⁴⁵Ca in the d3/2–f7/2 shell model with a surface delta force

⁴⁵Ca is modelled as four protons and nine neutrons outside an inert ³²S core, in the finite basis of the orbits 0d3/2 and 0f7/2 at ε = 0 and 2.9 MeV. They interact only through the surface delta force −4πA δ(Ω₁₂), with all radial integrals set to 1 and A = 0.3 MeV for pairs of isospin 0 and 0.4 MeV for isospin 1. Bound the ground-state energy E, the lowest of 9,168 levels.

Bounds are rounded outwards (lower ones down, upper ones up). Gaps come from the printed numbers.

Diagonal elements of the interaction V, in MeV:
d3/2–d3/2, J = 0…3: −0.80, −0.36, −0.16, −0.36
d3/2–f7/2, J = 2…5: −1.03, −0.34, −0.23, −0.44 (T = 0) and 0, −0.15, 0, −0.48 (T = 1)
f7/2–f7/2, J = 0…7: −1.60, −0.63, −0.38, −0.30, −0.19, −0.28, −0.09, −0.49
Between J = 0 pairs in d3/2, f7/2, V ≈ [−0.80, −1.13; −1.13, −1.60].

Average over all determinants of protons (d3/2)⁴, neutrons (d3/2)⁴ (f7/2)⁵. Pair counts times means of the unrounded V, isospin 0 then 1, are 10·(−0.3600) + 18·(−0.2667) for d3/2–d3/2, 10·(−0.4500) + 30·(−0.2000) for d3/2–f7/2 and 10·(−0.2286) for f7/2–f7/2. With Σε = 14.5, this centroid gives E ≤ −6.68.

H is the sum over 78 pairs of V + (ε₁ + ε₂)/12, whose lowest eigenvalues, with their (J, T), are at least −2.101 (0⁺, 1), −0.787 (2⁻, 0), −0.681 (1⁺, 0) and −0.395 (3⁺, 0). So E ≥ 78·(−2.101) ≥ −163.88. By Sasaki's bound one pair state holds at most (13 − 1)/2 = 6 pairs, so filling the multiplets gives E ≥ 18·(−2.101) + 30·(−0.787) + 18·(−0.681) + 12·(−0.395) ≥ −78.43.

Minimizing ⟨H⟩ over two-body density matrices that obey necessary conditions gives a lower bound. Coupled to good angular momentum, the matrix has 24 entries, with ⟨T²⟩ ≥ 35/4. D, Q and G require ⟨O†O⟩ ≥ 0 for O = aa, a†a† and a†a, and T1 and T2 require ⟨O†O + OO†⟩ ≥ 0 for a†a†a† and a†a†a, in blocks labelled by the rank, parity and isospin of O. Where a row's optimum clearly violates a block not yet imposed, one is named. The last row gives up isospin averaging, to fix exactly Z = 4 valence protons.
conditions | blocks, largest size | E ≥ | gap | violated eigenvalue | time
D | 16, 2 | −163.86 | 9911% | G(1⁺, 0): −7.7 | 10 ms
DQ | 32, 2 | −114.53 | 6769% | G(1⁺, 0): −4.5 | 20 ms
DG | 40, 2 | −10.64 | 152% | Q(0⁺, 1): −0.14 | 20 ms
DQG | 56, 2 | −10.36 | 134% | T2(5/2⁻, 1/2): −0.099 | 30 ms
+T1 | 89, 7 | −10.03 | 113% | T2(3/2⁺, 1/2): −0.044 | 60 ms
+T2 | 128, 20 | −9.51 | 80% | – | 0.2 s
+sharp Z | 142, 40 | −9.21 | 61% | – | 0.8 s
From above, Hartree–Fock (0.1 s) gives −7.03 and diagonalization in the better parity sector (4,588 states, 0.3 s) gives −8.25. So −9.21 ≤ E ≤ −8.25 MeV, with the lower bound from the +sharp Z row, whose own certificate isn't printed. Gaps to that upper bound are shares of 1.57 MeV, the trial state's gain below the centroid.

In the trial state, the DQG certificate's squares make up its gap of 2.11 MeV (G 93%, D 4%, Q 3%). Of its 24 G blocks, these matter most. Listed, from unrounded values, are the lowest eigenvalue at the DQ optimum, the MeV lost if the block is dropped, its squares' value in the trial state, and the main transitions in its leading square.
block | eigenvalue | loss | value | transitions
(3⁺, 0) | −4.50 | 2.3 | 0.18 | 74% f7/2→f7/2, 26% d3/2→d3/2
(1⁺, 0) | −4.50 | 2.1 | 0.18 | 96% d3/2→d3/2
(5⁺, 0) | −4.50 | 1.4 | 0.20 | 100% f7/2→f7/2
(2⁻, 0) | −3.89 | 0.77 | 0.06 | 94% f7/2→d3/2, 6% d3/2→f7/2
(2⁻, 1) | −1.01 | 0.51 | 0.44 | 90% f7/2→d3/2, 10% d3/2→f7/2
(7⁺, 0) | −4.50 | 0.43 | 0.31 | 100% f7/2→f7/2
(4⁻, 0) | −3.89 | 0.39 | 0.04 | 99% f7/2→d3/2
(5⁻, 0) | −3.89 | 0.19 | 0.17 | 85% f7/2→d3/2, 15% d3/2→f7/2

The orbits' occupations (uncertified), and the number of pairs in the fullest J = 0 isotriplet, with I the total spin:
optimum | d3/2 | f7/2 | pairs | ⟨I²⟩
DQ | 5.00 | 8.00 | 55.21 | −1235.3
DQG | 7.17 | 5.83 | 3.34 | 0.0
+T1 | 7.39 | 5.61 | 3.42 | 0.0
+T2 | 7.60 | 5.40 | 3.15 | 0.6
Hartree–Fock | 8.00 | 5.00 | 3.00 | 14.9
diagonalization | 7.75 | 5.25 | 3.03 | 15.8
The +T2 optimum is still no state, as an odd number of nucleons has ⟨I²⟩ ≥ 3/4.

The lowest level of each of these spins, with the same H, has these two lower bounds and upper bound:
I | DQG | +T2, proton number fixed exactly | E ≤
1/2 | −10.36 | −9.19 | −5.24
3/2 | −10.33 | −9.12 | −7.18
5/2 | −10.27 | −8.99 | −7.34
7/2 | −10.20 | −8.79 | −8.25
9/2 | −10.11 | −8.51 | −7.04
11/2 | −9.99 | −8.17 | −7.08
13/2 | −9.86 | −7.75 | −5.38
These figures can't order I = 1/2, 3/2, 5/2 or 9/2 against I = 7/2. Above the I = 7/2 level, I = 11/2 lies at 0.08 to 1.71 and I = 13/2 lies at 0.50 to 3.41 MeV.